Testing a local energy with a kink for a quartic-plus-sextic potential on the line

(a) A particle on the line has H = −d²/dx² + V with V = x⁶/4 − x⁴/2 (ħ²/2m = 1). E₀ is its lowest energy. It is claimed that ξ = exp(|x|/2 − x²/3 − |x|³/18) has Hξ/ξ ≥ C = 5/12 for x ≠ 0, and hence that E₀ ≥ C. Check the argument and its conclusion.
(b) As in (a), with V = x⁶/2 − x⁴/2, ξ = exp(|x|/2 − 21x²/40 − |x|³/15) and C = 4/5.
(c) As in (a), with V = 4x⁶ − x⁴/2, ξ = exp(|x|/2 − 23x²/24 − |x|³/6) and C = 5/3.

Bounds are rounded outwards (lower ones down, upper ones up). Gaps and percentages come from the rounded numbers as printed.

(a) The ground state has no node, so work among even states. By symmetry all formulas are written for x > 0.

With W = −ξ′/ξ = x²/6 + 2x/3 − 1/2 and U = V + W′ − W²,
  W′ = x/3 + 2/3 and W² = x⁴/36 + 2x³/9 + 5x²/18 − 2x/3 + 1/4
  U = x⁶/4 − 19x⁴/36 − 2x³/9 − 5x²/18 + x + 5/12
  U − 5/12 = x⁶/4 − 19x⁴/36 − 2x³/9 − 5x²/18 + x = x²(x − 4/3)²(x²/4 + 2x/3 + 29/36) + (20/27)x(x − 277/240)² + 1031x/77760 ≥ 0
so the premise is right. But W jumps from 1/2 to −1/2 at the origin, which adds −δ(x) to U. The argument proves only H + δ(x) ≥ 5/12.

For real W(x), integrating ‖ψ′ + Wψ‖² by parts gives H = A†A + U, with A = d/dx + W and U = V + W′ − W² (W(0) = 0 leaves no boundary term). As A†A ≥ 0, E₀ ≥ inf U, and a number lies under U if the difference can be written with no negative term. With W = kx³ + bx² + ax, U = (1/4 − k²)x⁶ − 2bkx⁵ − (2ak + b² + 1/2)x⁴ − 2abx³ + (3k − a²)x² + 2bx + a, and inf U is largest near a = 0.599, b = −0.417 and k = 0.469. For W = x³/2 − x²/2 + 13x/20,
  W′ = 3x²/2 − x + 13/20 and W² = x⁶/4 − x⁵/2 + 9x⁴/10 − 13x³/20 + 169x²/400
  U = x⁵/2 − 7x⁴/5 + 13x³/20 + 431x²/400 − x + 13/20
  U − 21/50 = (x − 1/2)²[(x − 7/5)²(x/2 + 53/160) + (27/160)(x − 19/15)²] + 3x²/400 + 11x/800 ≥ 0
so E₀ ≥ 21/50 = 0.42. That exceeds C, so the conclusion happens to be true.

Upper bound. The mean energy of any trial state is at least E₀. The state ψ = e^(−ax²/2) has ⟨xⁿ⁺²⟩/⟨xⁿ⟩ = (n + 1)/(2a), and kinetic energy a/2. So ⟨H⟩ = a/2 + 15/(32a³) − 3/(8a²), which has a minimum near a = 1.05, and a = 1 gives E₀ ≤ 1/2 + 15/32 − 3/8 = 19/32 < 0.5938.

A more flexible state does better. Take ψ = (1 + 3x²/4)φ with φ = e^(−7x²/8), so that ψ′/φ = −21x³/16 − x/4. Averaging over the normalized φ², ⟨xⁿ⁺²⟩/⟨xⁿ⟩ = 2(n + 1)/7, so ⟨x²⟩ = 2/7, ⟨x⁴⟩ = 12/49, ⟨x⁶⟩ = 120/343, ⟨x⁸⟩ = 240/343 and ⟨x¹⁰⟩ = 4320/2401. Then
  norm = ⟨9x⁴/16 + 3x²/2 + 1⟩ = 27/196 + 3/7 + 1 = 307/196
  kinetic = ⟨441x⁶/256 + 21x⁴/32 + x²/16⟩ = 135/224 + 9/56 + 1/56 = 25/32
  potential = ⟨9x¹⁰/64 + 3x⁸/32 − x⁶/2 − x⁴/2⟩ = 1215/4802 + 45/686 − 60/343 − 6/49 = 51/2401
and E₀ ≤ (25/32 + 51/2401)/(307/196) < 0.5124.

So 0.4200 ≤ E₀ ≤ 0.5124, a gap of 12% of the zero-point energy (0.785). Numerically (uncertified) E₀ ≈ 0.48889. On the same scale the lower bound misses it by 8.8%, and the upper bounds 0.5938 and 0.5124 by 13% and 3.0%. C ≈ 0.41667 lies below the numerical E₀ by 9.2% of that scale.

(b) With W = −ξ′/ξ = x²/5 + 21x/20 − 1/2 and U = V + W′ − W²,
  W′ = 2x/5 + 21/20 and W² = x⁴/25 + 21x³/50 + 361x²/400 − 21x/20 + 1/4
  U = x⁶/2 − 27x⁴/50 − 21x³/50 − 361x²/400 + 29x/20 + 4/5
  U − 4/5 = x(x − 9/8)²(x³/2 + 61024x²/54675 + 24124x/18225 + 464/405) + 3883x⁵/437400 + 6899x⁴/466560 ≥ 0
so the premise is right. But W jumps from 1/2 to −1/2 at the origin, which adds −δ(x) to U. The argument proves only H + δ(x) ≥ 4/5.

Take ψ = (1 + 2x²/3)φ with φ = e^(−x²), so that ψ′/φ = −4x³/3 − 2x/3. Averaging over the normalized φ², ⟨xⁿ⁺²⟩/⟨xⁿ⟩ = (n + 1)/4, so ⟨x²⟩ = 1/4, ⟨x⁴⟩ = 3/16, ⟨x⁶⟩ = 15/64, ⟨x⁸⟩ = 105/256 and ⟨x¹⁰⟩ = 945/1024. Then
  norm = ⟨4x⁴/9 + 4x²/3 + 1⟩ = 1/12 + 1/3 + 1 = 17/12
  kinetic = ⟨16x⁶/9 + 16x⁴/9 + 4x²/9⟩ = 5/12 + 1/3 + 1/9 = 31/36
  potential = ⟨2x¹⁰/9 + 4x⁸/9 − x⁶/6 − x⁴/2⟩ = 105/512 + 35/192 − 5/128 − 3/32 = 391/1536
and E₀ ≤ (31/36 + 391/1536)/(17/12) = 5141/6528 < 0.788. That is less than C, so the conclusion is false.

A valid lower bound. With W = bx³ + ax, U = (1/2 − b²)x⁶ − (2ab + 1/2)x⁴ + (3b − a²)x² + a, and inf U is largest near a = 0.661 and b = 0.360. For W = x³/3 + 2x/3,
  W′ = x² + 2/3 and W² = x⁶/9 + 4x⁴/9 + 4x²/9
  U = 7x⁶/18 − 17x⁴/18 + 5x²/9 + 2/3
  U − 5/8 = 7x⁶/18 − 17x⁴/18 + 5x²/9 + 1/24 = (x² − 5/4)²(7x²/18 + 2/75) + x⁴/900 + 7x²/480 ≥ 0
so E₀ ≥ 5/8 = 0.625.

So 0.625 ≤ E₀ ≤ 0.788, a gap of 19% of the zero-point energy (0.837). Numerically (uncertified) E₀ ≈ 0.7631. On the same scale the lower bound misses it by 16%, and the upper by 3.0%. C = 0.8 lies above the numerical E₀ by 4.4% of that scale.

(c) With W = −ξ′/ξ = x²/2 + 23x/12 − 1/2 and U = V + W′ − W²,
  W′ = x + 23/12 and W² = x⁴/4 + 23x³/12 + 457x²/144 − 23x/12 + 1/4
  U = 4x⁶ − 3x⁴/4 − 23x³/12 − 457x²/144 + 35x/12 + 5/3
  U − 5/3 = x²(x − 3/4)²(4x² + 6x + 6) + (89/24)x(x − 943/1068)² + 7871x/307584 ≥ 0
so the premise is right. But W jumps from 1/2 to −1/2 at the origin, which adds −δ(x) to U. The argument proves only H + δ(x) ≥ 5/3.

Take ψ = (1 + 2x²)φ with φ = e^(−9x²/4), so that ψ′/φ = −9x³ − x/2. Averaging over the normalized φ², ⟨xⁿ⁺²⟩/⟨xⁿ⟩ = (n + 1)/9, so ⟨x²⟩ = 1/9, ⟨x⁴⟩ = 1/27, ⟨x⁶⟩ = 5/243, ⟨x⁸⟩ = 35/2187 and ⟨x¹⁰⟩ = 35/2187. Then
  norm = ⟨4x⁴ + 4x² + 1⟩ = 4/27 + 4/9 + 1 = 43/27
  kinetic = ⟨81x⁶ + 9x⁴ + x²/4⟩ = 5/3 + 1/3 + 1/36 = 73/36
  potential = ⟨16x¹⁰ + 14x⁸ + 2x⁶ − x⁴/2⟩ = 560/2187 + 490/2187 + 10/243 − 1/54 = 733/1458
and E₀ ≤ (73/36 + 733/1458)/(43/27) = 7379/4644 < 1.589. That is less than C, so the conclusion is false.

A valid lower bound. With W = bx³ + ax, U = (4 − b²)x⁶ − (2ab + 1/2)x⁴ + (3b − a²)x² + a, and inf U is largest near a = 1.45 and b = 1.12. For W = 19x³/16 + 23x/16,
  W′ = 57x²/16 + 23/16 and W² = 361x⁶/256 + 437x⁴/128 + 529x²/256
  U = 663x⁶/256 − 501x⁴/128 + 383x²/256 + 23/16
  U − 23/16 = 663x⁶/256 − 501x⁴/128 + 383x²/256 = (663/256)x²(x² − 167/221)² + 61x²/3536 ≥ 0
so E₀ ≥ 23/16 > 1.437.

So 1.437 ≤ E₀ ≤ 1.589, a gap of 9.7% of the zero-point energy (1.56). Numerically (uncertified) E₀ ≈ 1.5563. On the same scale the lower bound misses it by 7.6%, and the upper by 2.1%. C ≈ 1.6667 lies above the numerical E₀ by 7.1% of that scale.